Entropy of the five-colouring problem on a two-dimensional net with coordination 2, 3 and 4

The infinite net has sites A, B, C and D in each cell (x,y). The bonds are A–B(−1,0), A–D, A–D(0,−1), B–C, B–D, C–D and their translates, where a bare letter means cell 0. Each site has one of the colours a, b, c, d, e, and δᵢⱼ is 1 for equal colours and 0 otherwise. The Boltzmann weight has a factor (1 − δᵢⱼ) for each bond. Z sums these weights on a box of N sites with free boundaries. Bound p = lim (ln Z)/N, the entropy per site.

Bounds are rounded outwards (lower ones down, upper ones up). Gaps and percentages come from the printed numbers.

Label sublattices by x mod 2, and give the states a, b, c, d, e independent probabilities (0, 1/3, 0, 1/3, 1/3) on A₀; (1/4, 1/4, 1/4, 1/4, 0) on A₁; (0, 0, 0, 0, 1) on B₀ and D₁; (1/2, 0, 1/2, 0, 0) on B₁ and D₀; (0, 1/2, 0, 1/2, 0) on C, which breaks no exclusion. No state has an entropy above p, so p ≥ 0.6571.

Order the sites by y, then x, then letter, and write the weight as a product of one factor W per site, which depends on that site and on a few earlier ones, its shield. Summing over the last site turns its W into a number R(shield), and so on backwards, so each site multiplies Z by between min R and max R. Moving a positive factor from some sites in one W to their translates in another leaves p unchanged, and can make R more even. Each site is numbered 0, and its shield 1, 2, … is the first k of its list, but always includes those before the semicolon, with which it interacts.
A: B(−1,0), D(0,−1); D(1,−1), D(−1,0), D(2,−1), D(−2,0), D(3,−1)
B: A, D(1,−1), D(2,−1), D(−1,0), D(3,−1), D(−2,0), D(4,−1)
C: B; A, D(−1,0), D(1,−1), D(2,−1), D(−2,0), D(3,−1)
D: C, B, A; D(−1,0), D(1,−1), D(2,−1), D(−2,0)
Shield states are listed up to permuting the colours. States that break an exclusion within the shield cannot occur, and are left out.

With nothing moved, only the sites that interact with site 0 matter.
A: W = (1 − δ₀₁)(1 − δ₀₂), so R(aa) = 4, R(ab) = 3.
B: W = 1, and R = 5 always.
C: W = (1 − δ₀₁), and R = 4 always.
D: With the exclusion already obeyed on 1–2, W = (1 − δ₀₁)(1 − δ₀₂)(1 − δ₀₃), so R(aba) = R(abb) = 3, R(abc) = 2.
Hence 3 × 5 × 4 × 2 ≤ e^(4p) ≤ 4 × 5 × 4 × 3, and 1.196 ≤ p ≤ 1.371.

At k = 2, move factors from 1,2 of A to 0,2 of B; 1,2 of C to 0,1 of B; 2,3 of D to 0,1 of B and 1,3 of D to 0,2 of C.
A: W = (1 − δ₀₁)(1 − δ₀₂) · (3/4)^δ₁₂, and R = 4×3/4 = 3 always.
B: W = (4/3)^δ₀₂ · (8/9)^δ₀₁ · (3/2)^δ₀₁, so R(aa) = 16/9 + 4 = 52/9, R(ab) = 2×4/3 + 3 = 17/3.
C: W = (1 − δ₀₁) · (9/8)^δ₁₂ · (3/2)^δ₀₂, and R = 4×9/8 = 9/2 always.
D: With the exclusion already obeyed on 1–2, W = (1 − δ₀₁)(1 − δ₀₂)(1 − δ₀₃) · (2/3)^(δ₁₃ + δ₂₃), and R = 3×2/3 = 2 always.
Hence 3 × 17/3 × 9/2 × 2 ≤ e^(4p) ≤ 3 × 52/9 × 9/2 × 2, and 1.2576 ≤ p ≤ 1.2625.

At k = 3, move factors from 1,2 of A to 0,2 of B; 1,2 of B to 0,3 of A; 1,2 of C to 0,1 of B; 2,3 of D to 0,1 of B and 1,3 of D to 0,2 of C.
A: W = (1 − δ₀₁)(1 − δ₀₂) · (91/121)^δ₁₂ · (52/51)^δ₀₃, so R(aaa) = 4×0.75207 ≈ 3.0083, R(aab) = 0.76681 + 3×0.75207 ≈ 3.0230, R(aba) = R(abb) = 3 = 3.0000, R(abc) = 1.0196 + 2 = 3.0196.
B: W = (121/91)^δ₀₂ · (51/52)^δ₁₂ · (8/9)^δ₀₁ · (3/2)^δ₀₁, so R(aaa) = R(aab) = 1.73880 + 4×0.98077 ≈ 5.6619, R(aba) = R(abb) = R(abc) = 1.3333 + 1.3297 + 3 = 5.6630.
C: W = (1 − δ₀₁) · (9/8)^δ₁₂ · (3/2)^δ₀₂, and R = 4×9/8 = 9/2 always.
D: With the exclusion already obeyed on 1–2, W = (1 − δ₀₁)(1 − δ₀₂)(1 − δ₀₃) · (2/3)^(δ₁₃ + δ₂₃), and R = 3×2/3 = 2 always.
Hence, rounding outwards, 3.0000 × 5.6618 × 9/2 × 2 ≤ e^(4p) ≤ 3.0231 × 5.6631 × 9/2 × 2, and 1.2573 ≤ p ≤ 1.2594.

Next, arbitrary moved factors are optimized for each side separately, the lower one by a local search. The upper bound is then the Markov entropy decomposition, which replaces the entropy per site by that of a site given its shield. Gaps are relative to Δ ≈ 1.26, the midpoint of the best bounds.
k | shield states | p ≥ | p ≤ | gap/Δ | time
0 | 7 | 1.196 | 1.371 | 14% | 0.04 s
1 | 7 | 1.220 | 1.371 | 12% | 0.05 s
2 | 9 | 1.2576 | 1.2625 | 0.39% | 0.04 s
3 | 18 | 1.2576 | 1.2589 | 0.10% | 0.05 s
4 | 50 | 1.25849 | 1.25865 | 0.013% | 0.06 s
5 | 178 | 1.258594 | 1.258629 | 0.0028% | 0.09 s
6 | 704 | 1.258598 | 1.258619 | 0.0017% | 0.3 s
7 | 3,016 | 1.25860268 | 1.25860351 | 6.6×10⁻⁵% | 8 s

The Bethe approximation, 1.2747, lies 1.3% of Δ above the best upper bound. At k = 5, the upper bound is 1.371 with nothing moved, no better with one-site factors, 1.258908 with pairs, 1.258652 with triples and 1.258629 with four-site factors, as with all factors.